LiHe₂⁶⁺ as an isosceles triangle with an apex of 75°: a lower bound from the local energy of a combination of Slater functions

An electron moves around these fixed nuclei, with positions (x, y, z) in bohr:
  1: charge 3 at (−0.41, 0, 0)
  2: charge 2 at (0.7, 0.85, 0)
  3: charge 2 at (0.7, −0.85, 0)
E is the ground-state energy. In atomic units, without the constant repulsion between the nuclei, H = −∇²/2 + V, where V is the sum over the nuclei of −(charge)/(distance from the nucleus). Write Δ for ∇².
A variational calculation with many Gaussians gives E ≈ −7.466 (computed). The task is to prove a lower bound without a basis set.

Terms that are alike share a coefficient, and are written as sums:
  Σ is over all the nuclei
  Σ_A is over nucleus 1
  Σ_B is over nuclei 2 and 3
  Σ_K is over the pairs (1, 2) and (1, 3), 1.4 apart
  Σ_L is over the pair (2, 3), 1.7 apart
  Σ_T is over the triple (1, 2, 3)
Inside a sum, a, b and d are the electron's distances from the first, second and third nucleus. So |∇a| = 1 and Δa = 2/a, and c = ∇a·∇b is the cosine of the angle between the directions to the two nuclei. Also r² = x² + y² + z².

For a positive function P, which may have cusps but no kink across a surface, the local energy of φ = P is
  W = Hφ/φ = V − ΔP/(2P).
For any state ψ, integration by parts gives ⟨ψ|H − W|ψ⟩ = ∫|∇ψ − ψ∇φ/φ|²/2 ≥ 0, so E ≥ inf W (Barta's inequality). If P is a linear combination of fixed functions, W ≥ a given bound is one linear constraint on the coefficients for each point, so the best bound comes from linear programs, and needs no integrals. Only a few constraints are active. Adding a multiple of f to P changes W at the rate ((V − W)f − Δf/2)/P. The sum of these rates, weighted by the active constraints' Lagrange multipliers, is the rate at which the best bound starts to change, so it gives the coefficient's sign. The exception is an f that outgrows P far away, as a negative coefficient would then make P negative. Limits are for ε → 0⁺. Where W diverges, the constraint is that its leading coefficient is not negative, and the rates are those of that coefficient. The rates use the printed coefficients. Multipliers and optimized values are only computed. The multipliers add up to 1, apart from those where W diverges, and negligible ones are left out. “Proved” means that P > 0 and W ≥ the bound were verified for all configurations by interval arithmetic on boxes, with 1/r as a coordinate far away, and with each pole bounded through its coefficient. Proved bounds are rounded down, and the gaps and their percentages come from the bounds and E as printed.

Far away, W tends to −k²/2 if P falls off as exp(−kr), so the bound can only approach E if k ≤ √(−2E) ≈ 3.86. Start with equal orbitals on all the nuclei, P = Σ(exp(−3.3a)). At a nucleus, W has a pole with coefficient 3.3/P minus the charge. For one nucleus of each kind:
  nucleus 1: P ≈ 1.020, coefficient 0.235
  nucleus 2: P ≈ 1.014, coefficient 1.254
No pole is negative, and E ≥ −9.9 is proved, which leaves a gap of 2.4 to the computed E. W is lowest at (0.29, 0, 0), 0.70 from nucleus 1, which is constraint (1).

Each new term comes from a scan of simple ones, with exponents and constants sized from the variational calculation. Every candidate in turn is added, with all the coefficients roughly optimized, and is set aside if that fails or makes them very large. One of the rest is picked by how close its bound comes to the computed E, with a penalty for a long formula. The other candidates shown are sampled afterwards, favouring those that gain, but leaving out any that beat it or nearly tie. Pairs of the candidates shown are tried too, though some may be skipped. A pair is kept only if it looks clearly better than those tried that include the term picked and have no tiny coefficient. The search also tries dropping a term that it added earlier. These tries are reported only when they are adopted.

Round 1. About 90 candidates are tried for a term βf, including these:
  f = Σ_K(ab exp(−3a − 3b)), Δf = Σ_K((2a/b + 2b/a − 6a(2 + c) − 6b(2 + c) + 2c + 18ab(1 + c)) exp(−3a − 3b)).
  f = Σ_K(exp(−1.65a − 1.65b)), Δf = Σ_K((−3.3/a − 3.3/b + 5.445(1 + c)) exp(−1.65a − 1.65b)).
  f = Σ_K(exp(−3a − 3b)), Δf = Σ_K((−6/a − 6/b + 18 + 18c) exp(−3a − 3b)).
  f = Σ_K((a + b) exp(−1.65a − 1.65b)), Δf = Σ_K((2/a − 3.3(a + b)/a + 2/b − 3.3(a + b)/b − 6.6(1 + c) + 5.445(1 + c)(a + b)) exp(−1.65a − 1.65b)). It outgrows P far away, so β ≥ 0.
  f = Σ_K(exp(−3.3a − 1.65b)), Δf = Σ_K((−6.6/a − 3.3/b + 2.7225(5 + 4c)) exp(−3.3a − 1.65b)).
  f = Σ_A(exp(−3.3a)/(1 + a)), Δf = Σ_A((−6.6/(a(1 + a)) + 10.89/(1 + a) − 2/(a(1 + a)²) + 6.6/(1 + a)² + 2/(1 + a)³) exp(−3.3a)).
  f = r² exp(−3.3√(0.2 + r²)), Δf = (6 + 10.89r⁴/(0.2 + r²) + 3.3r⁴/((0.2 + r²)√(0.2 + r²)) − 23.1r²/√(0.2 + r²)) exp(−3.3√(0.2 + r²)). It outgrows P far away, so β ≥ 0.
With all the coefficients optimized again:
  f | rate at (1) | best β | bound
  Σ_K(ab exp(−3a − 3b)) | 0.27 | 5.1 | −8.76
  Σ_K(exp(−1.65a − 1.65b)) | 2.7 | 0.89 | −8.37
  Σ_K(exp(−3a − 3b)) | 0.28 | 4.0 | −9.33
  Σ_K((a + b) exp(−1.65a − 1.65b)) | 4.1 | 0.42 | −8.86
  Σ_K(exp(−3.3a − 1.65b)) | 0.74 | 3.9 | −9.18
  Σ_A(exp(−3.3a)/(1 + a)) | −0.27 | −0.18 | −9.78
  r² exp(−3.3√(0.2 + r²)) | −1.2 | no gain (meaning under about 1% of what is left to gain)
Keep Σ_K(exp(−1.65a − 1.65b)), so that P = Σ(exp(−3.3a)) + β Σ_K(exp(−1.65a − 1.65b)).
With β = 0.89, E ≥ −8.38 is proved, which leaves a gap of 0.91.
At the optimum, the active constraints are:
  (1) (0.54, 0, 0), 0.86 from nuclei 2 and 3: multiplier 1
  (2) (ε − 0.41, 0, 0), on nucleus 1: the coefficient of 1/ε in W, multiplier 3.6

Round 2. About 90 candidates are tried for a term γf, including these:
  f = Σ_K(ab exp(−3a − 3b)).
  f = Σ_B(exp(−3.3a)/(1 + a)), Δf = Σ_B((−6.6/(a(1 + a)) + 10.89/(1 + a) − 2/(a(1 + a)²) + 6.6/(1 + a)² + 2/(1 + a)³) exp(−3.3a)).
  f = Σ_B(a exp(−3.3a)), Δf = Σ_B((2/a − 13.2 + 10.89a) exp(−3.3a)). It outgrows P far away, so γ ≥ 0.
  f = Σ_B(exp(−3.3a)), Δf = Σ_B((10.89 − 6.6/a) exp(−3.3a)).
With all the coefficients optimized again:
  f | rates at (1), (2) | weighted sum | best γ | bound
  Σ_K(ab exp(−3a − 3b)) | 0.088, −0.035 | −0.038 | −2.6 | −8.30
  Σ_B(exp(−3.3a)/(1 + a)) | −0.62, −0.021 | −0.70 | −0.54 | −8.15
  Σ_B(a exp(−3.3a)) | 0.58, −0.070 | 0.33 | 0.064 | −8.36
  Σ_B(exp(−3.3a)) | −0.48, −0.050 | −0.66 | −0.95 | −7.77
Keep Σ_B(exp(−3.3a)), so that P = Σ(exp(−3.3a)) + β Σ_K(exp(−1.65a − 1.65b)) + γ Σ_B(exp(−3.3a)).
With γ = −0.95 and β = 0.84, E ≥ −7.77 is proved, which leaves a gap of 0.30.

Round 3. So far k = 3.3. Try other values in P = Σ(exp(−ka)) + β Σ_K(exp(−0.5ka − 0.5kb)) + γ Σ_B(exp(−ka)), optimizing the coefficients for each:
  k = 2.7: −13.01
  k = 3: −9.32
  k = 3.3: −7.77
  k = 3.6: −8.12
  k = 3.8: −8.57
So k stays at 3.3.

Round 4. About 90 candidates are tried for a term δf, including these:
  f = Σ_K((a² − b²) exp(−6a)), Δf = Σ_K((−36a + 12b²/a + 36a² − 36b² + 24bc) exp(−6a)).
  f = Σ_A(a² exp(−10a)), Δf = Σ_A((6 − 60a + 100a²) exp(−10a)).
  f = y² exp(−3.3√(0.5 + r²))/(0.5 + r²), Δf = (2/(0.5 + r²) − 23.1y²/((0.5 + r²)√(0.5 + r²)) − 14y²/(0.5 + r²)² + 10.89r²y²/(0.5 + r²)² + 16.5r²y²/((0.5 + r²)²√(0.5 + r²)) + 8r²y²/(0.5 + r²)³) exp(−3.3√(0.5 + r²)).
  f = Σ_L(exp(−3a − 3b)), Δf = Σ_L((−6/a − 6/b + 18 + 18c) exp(−3a − 3b)).
  f = Σ_K(exp(−2.64a − 0.66b)), Δf = Σ_K((−5.28/a − 1.32/b + 0.4356(17 + 8c)) exp(−2.64a − 0.66b)).
  f = Σ_K((a² − b²) exp(−10a)), Δf = Σ_K((−60a + 20b²/a + 100a² − 100b² + 40bc) exp(−10a)).
  f = Σ_A(a³ exp(−3.3a)), Δf = Σ_A((12a − 26.4a² + 10.89a³) exp(−3.3a)). It outgrows P far away, so δ ≥ 0.
With all the coefficients optimized again:
  f | best δ | bound
  Σ_K((a² − b²) exp(−6a)) | 0.0041 | −7.74
  Σ_A(a² exp(−10a)) | 0.57 | −7.74
  y² exp(−3.3√(0.5 + r²))/(0.5 + r²) | −0.37 | −7.68
  Σ_L(exp(−3a − 3b)) | no gain
  Σ_K(exp(−2.64a − 0.66b)) | 0.057 | −7.75
  Σ_K((a² − b²) exp(−10a)) | 0.0023 | −7.75
  Σ_A(a³ exp(−3.3a)) | no gain
Keep y² exp(−3.3√(0.5 + r²))/(0.5 + r²), so that P = Σ(exp(−3.3a)) + β Σ_K(exp(−1.65a − 1.65b)) + γ Σ_B(exp(−3.3a)) + δy² exp(−3.3√(0.5 + r²))/(0.5 + r²).
With δ = −0.4, γ = −0.95 and β = 0.87, E ≥ −7.69 is proved, which leaves a gap of 0.22.

Round 5. About 90 candidates are tried for a term ηf, including these:
  f = r² exp(−3.3√(0.2 + r²)). It outgrows P far away, so η ≥ 0.
  f = x exp(−6√(0.5 + r²)), Δf = (36r²x/(0.5 + r²) + 6r²x/((0.5 + r²)√(0.5 + r²)) − 30x/√(0.5 + r²)) exp(−6√(0.5 + r²)).
  f = r² exp(−3.3√(0.5 + r²)), Δf = (6 + 10.89r⁴/(0.5 + r²) + 3.3r⁴/((0.5 + r²)√(0.5 + r²)) − 23.1r²/√(0.5 + r²)) exp(−3.3√(0.5 + r²)). It outgrows P far away, so η ≥ 0.
  f = Σ_K(exp(−0.66a − 2.64b)), Δf = Σ_K((−1.32/a − 5.28/b + 0.4356(17 + 8c)) exp(−0.66a − 2.64b)).
  f = z² exp(−3.3√(0.5 + r²))/(0.5 + r²), Δf = (2/(0.5 + r²) − 23.1z²/((0.5 + r²)√(0.5 + r²)) − 14z²/(0.5 + r²)² + 10.89r²z²/(0.5 + r²)² + 16.5r²z²/((0.5 + r²)²√(0.5 + r²)) + 8r²z²/(0.5 + r²)³) exp(−3.3√(0.5 + r²)).
With all the coefficients optimized again:
  f | best η | bound
  r² exp(−3.3√(0.2 + r²)) | no gain
  x exp(−6√(0.5 + r²)) | −1.8 | −7.634
  r² exp(−3.3√(0.5 + r²)) | no gain
  Σ_K(exp(−0.66a − 2.64b)) | −0.070 | −7.667
  z² exp(−3.3√(0.5 + r²))/(0.5 + r²) | −0.15 | −7.671
Keep x exp(−6√(0.5 + r²)), so that P = Σ(exp(−3.3a)) + β Σ_K(exp(−1.65a − 1.65b)) + γ Σ_B(exp(−3.3a)) + δy² exp(−3.3√(0.5 + r²))/(0.5 + r²) + ηx exp(−6√(0.5 + r²)).
With η = −1.8, δ = −0.47, γ = −0.95 and β = 0.88, E ≥ −7.641 is proved, which leaves a gap of 0.18.

Round 6. About 90 candidates are tried for a term ζf, including these:
  f = x² exp(−6√(0.5 + r²)), Δf = (2 + 36r²x²/(0.5 + r²) + 6r²x²/((0.5 + r²)√(0.5 + r²)) − 42x²/√(0.5 + r²)) exp(−6√(0.5 + r²)).
  f = exp(−3.3√(0.2 + r²)), Δf = (10.89r²/(0.2 + r²) + 3.3r²/((0.2 + r²)√(0.2 + r²)) − 9.9/√(0.2 + r²)) exp(−3.3√(0.2 + r²)).
  f = x exp(−3.3√(0.5 + r²))/(0.5 + r²), Δf = (−16.5x/((0.5 + r²)√(0.5 + r²)) − 10x/(0.5 + r²)² + 10.89r²x/(0.5 + r²)² + 16.5r²x/((0.5 + r²)²√(0.5 + r²)) + 8r²x/(0.5 + r²)³) exp(−3.3√(0.5 + r²)).
  f = Σ_A(a exp(−6a)), Δf = Σ_A((2/a − 24 + 36a) exp(−6a)).
  f = exp(−3.3√(0.5 + r²)), Δf = (10.89r²/(0.5 + r²) + 3.3r²/((0.5 + r²)√(0.5 + r²)) − 9.9/√(0.5 + r²)) exp(−3.3√(0.5 + r²)).
With all the coefficients optimized again:
  f | best ζ | bound
  x² exp(−6√(0.5 + r²)) | 0.46 | −7.631
  exp(−3.3√(0.2 + r²)) | no gain
  x exp(−3.3√(0.5 + r²))/(0.5 + r²) | 1.5 | −7.612
  Σ_A(a exp(−6a)) | 0.039 | −7.626
  exp(−3.3√(0.5 + r²)) | no gain
Keep x exp(−3.3√(0.5 + r²))/(0.5 + r²), so that P = Σ(exp(−3.3a)) + β Σ_K(exp(−1.65a − 1.65b)) + γ Σ_B(exp(−3.3a)) + δy² exp(−3.3√(0.5 + r²))/(0.5 + r²) + ηx exp(−6√(0.5 + r²)) + ζx exp(−3.3√(0.5 + r²))/(0.5 + r²).
With ζ = 1.5, η = −20.8, δ = −0.44, γ = −0.95 and β = 0.9, E ≥ −7.617 is proved, which leaves a gap of 0.15.
At the optimum, the active constraints are:
  (1) (−0.31, 0, 0.2), 0.22 from nucleus 1: multiplier 0.49
  (2) (−0.43, 0.56, 0), 0.56 from nucleus 1: multiplier 0.23
  (3) (−0.09, 0.35, 0), 0.47 from nucleus 1: multiplier 0.17
  (4) (0.46, 0, 0), 0.87 from nucleus 1: multiplier 0.1
  (5) (0.82, 0.88, 0), 0.12 from nucleus 2: multiplier 0.01

Round 7. About 90 candidates are tried for a term κf, including these:
  f = Σ_K((b − a) exp(−3.3b)), Δf = Σ_K((−2/a + 2/b − 6.6(b − a)/b + 6.6(c − 1) + 10.89(b − a)) exp(−3.3b)).
  f = Σ_K(exp(−2.64a − 0.66b)).
  f = Σ_B(exp(−6a)), Δf = Σ_B((36 − 12/a) exp(−6a)).
  f = Σ_T((a + b + d) exp(−1.1a − 1.1b − 1.1d)). It outgrows P far away, so κ ≥ 0.
  f = Σ_K((a − b) exp(−3.3a)), Δf = Σ_K((2/a − 6.6(a − b)/a − 2/b + 6.6(c − 1) + 10.89(a − b)) exp(−3.3a)).
  f = Σ_L(exp(−1.65a − 1.65b)), Δf = Σ_L((−3.3/a − 3.3/b + 5.445(1 + c)) exp(−1.65a − 1.65b)).
With all the coefficients optimized again:
  f | rates at (1), (2), (3), (4), (5) | weighted sum | best κ | bound
  Σ_K((b − a) exp(−3.3b)) | −0.21, 0.25, 0.74, 2.8, −130 | −0.94 | −0.051 | −7.590
  Σ_K(exp(−2.64a − 0.66b)) | 0.12, 0.48, 0.81, 0.13, −2.4 | 0.30 | 0.33 | −7.559
  Σ_B(exp(−6a)) | −0.024, −0.056, −0.16, −0.72, 85 | 0.73 | 0.0068 | −7.611
  Σ_T((a + b + d) exp(−1.1a − 1.1b − 1.1d)) | −0.95, 0.19, 0.11, 1.8, −4.8 | −0.27 | no gain
  Σ_K((a − b) exp(−3.3a)) | −0.50, 1.9, 4.8, 3.0, −0.56 | 1.3 | 0.038 | −7.571
  Σ_L(exp(−1.65a − 1.65b)) | −0.19, −0.069, −0.13, 1.0, −0.43 | −0.035 | no gain
Keep Σ_K(exp(−2.64a − 0.66b)), so that P = Σ(exp(−3.3a)) + β Σ_K(exp(−1.65a − 1.65b)) + γ Σ_B(exp(−3.3a)) + δy² exp(−3.3√(0.5 + r²))/(0.5 + r²) + ηx exp(−6√(0.5 + r²)) + ζx exp(−3.3√(0.5 + r²))/(0.5 + r²) + κ Σ_K(exp(−2.64a − 0.66b)).
With κ = 0.34, ζ = 2, η = −24.8, δ = −0.25, γ = −0.931 and β = 0.615, E ≥ −7.562 is proved, which leaves a gap of 0.096.

In all, P = Σ(exp(−3.3a)) + 0.615 Σ_K(exp(−1.65a − 1.65b)) − 0.931 Σ_B(exp(−3.3a)) − 0.25y² exp(−3.3√(0.5 + r²))/(0.5 + r²) − 24.8x exp(−6√(0.5 + r²)) + 2x exp(−3.3√(0.5 + r²))/(0.5 + r²) + 0.34 Σ_K(exp(−2.64a − 0.66b))
gives E ≥ −7.562. The gap is 1.3% of the binding energy, −E.